Three strictly correlated electrons in a dot of 10 squares

In the continuous plane, the density ρ is constant on unit squares, listed with their lowest corners: A (2,0) 0.2, B (0,1) 0.2, C (1,1) 0.25, D (2,1) 0.25, E (3,1) 0.3, F (4,1) 0.5, G (0,2) 0.25, H (1,2) 0.5, J (2,2) 0.3, K (3,2) 0.25. Pairs at distance d repel with w = 1/d. V is the least mean repulsion of any plan, a joint distribution of the 3 positions with density ρ.

Bounds on V are rounded outwards (lower ones down, upper ones up). Gaps come from the printed numbers.

With ∫rρ = (7.4, 5.6) and ∫r²ρ = 35.40, the mean d² of a pair is at most (35.40 − 86.12/3) ≈ 6.69, which would need a fixed centre of mass. As w is falling and convex in d², V ≥ 1.159.

A plan on cell centres becomes a continuous one, with the same distances, when all particles slide together across their cells. This one gives V ≤ 1.432:
probability | cells | d² | repulsion, rounded
0.2 | AHK | 5, 5, 4 | 0.447 + 0.447 + 0.500 = 1.394
0.2 | BEH | 9, 2, 5 | 0.333 + 0.707 + 0.447 = 1.487
0.2 | CFJ | 9, 2, 5 | 0.333 + 0.707 + 0.447 = 1.487
0.05 | CFK | 9, 5, 2 | 0.333 + 0.447 + 0.707 = 1.487
0.15 | DFG | 4, 5, 17 | 0.500 + 0.447 + 0.243 = 1.190
0.1 | DFH | 4, 2, 10 | 0.500 + 0.707 + 0.316 = 1.523
0.1 | EGJ | 10, 2, 4 | 0.316 + 0.707 + 0.500 = 1.523

For a lower bound, take any plan and round each coordinate up or down at random, independently and without bias, to a mesh of spacing h. That adds a variance of h²/6 on average, so if w″ ≤ κ the repulsion rises by at most κh²/6 for each pair and axis, or κh² in all. Lowering 1/d to (3c² − d²)/(2c³) for d < c makes κ = 2/c³. Whatever the plan, each cell's weight goes equally to its corners, giving node occupations m. So for any potential u on the nodes, the rounded plan costs at least the mesh bound, Σmu + min(repulsion − Σu), minimized over all their configurations. For h = 1 and c = 2.4, with an optimal u rounded:
y = 0, x = 2, 3: m = 0.05, 0.05; u = 0.092, 0.11
y = 1, x = 0, 1, 2, 3, 4, 5: m = 0.05, 0.1125, 0.175, 0.1875, 0.2, 0.125; u = 0.012, 0.186, 0.31, 0.328, 0.189, 0.021
y = 2, x = 0, 1, 2, 3, 4, 5: m = 0.1125, 0.3, 0.325, 0.275, 0.2625, 0.125; u = 0.046, 0.277, 0.387, 0.392, 0.262, 0.046
y = 3, x = 0, 1, 2, 3, 4: m = 0.0625, 0.1875, 0.2, 0.1375, 0.0625; u = 0, 0.169, 0.294, 0.276, 0.137
Rounded down, Σmu is 0.7211 and the minimum is 0.4614, with particles at (0, 1), (3, 2) and (3, 2).

Finer meshes, with upper bounds from sliding plans across cells of side h (the best of which stands for V in gap/V), give
h | nodes | c | mesh bound | κh², rounded up | V ≥ | V ≤ | gap/V | time
1 | 19 | 2.4 | 1.182 | 0.145 | 1.037 | 1.432 | 30% | 0.02 s
1/2 | 57 | 2.1 | 1.262 | 0.054 | 1.208 | 1.344 | 10% | 0.06 s
1/3 | 115 | 2 | 1.283 | 0.028 | 1.255 | 1.330 | 5.7% | 0.3 s
1/4 | 193 | 1.9 | 1.297 | 0.019 | 1.278 | 1.324 | 3.5% | 1 s
1/6 | 409 | 1.9 | 1.2998 | 0.0081 | 1.2917 | 1.3205 | 2.2% | 8 s

Averages over the finest plan (uncertified):
one electron in | the others' centre | nearest neighbour
A, around (2.5, 0.5) | (2.5, 2.4) | 2.0
B, around (0.5, 1.5) | (3.0, 1.9) | 2.1
C, around (1.5, 1.5) | (3.0, 2.1) | 1.8
D, around (2.5, 1.5) | (2.8, 2.2) | 1.9
E, around (3.5, 1.5) | (1.5, 2.1) | 1.9
F, around (4.5, 1.5) | (1.8, 2.1) | 2.2
G, around (0.5, 2.5) | (3.2, 1.7) | 2.0
H, around (1.5, 2.5) | (3.0, 1.5) | 1.9
J, around (2.5, 2.5) | (2.5, 1.5) | 1.9
K, around (3.5, 2.5) | (2.0, 1.5) | 2.0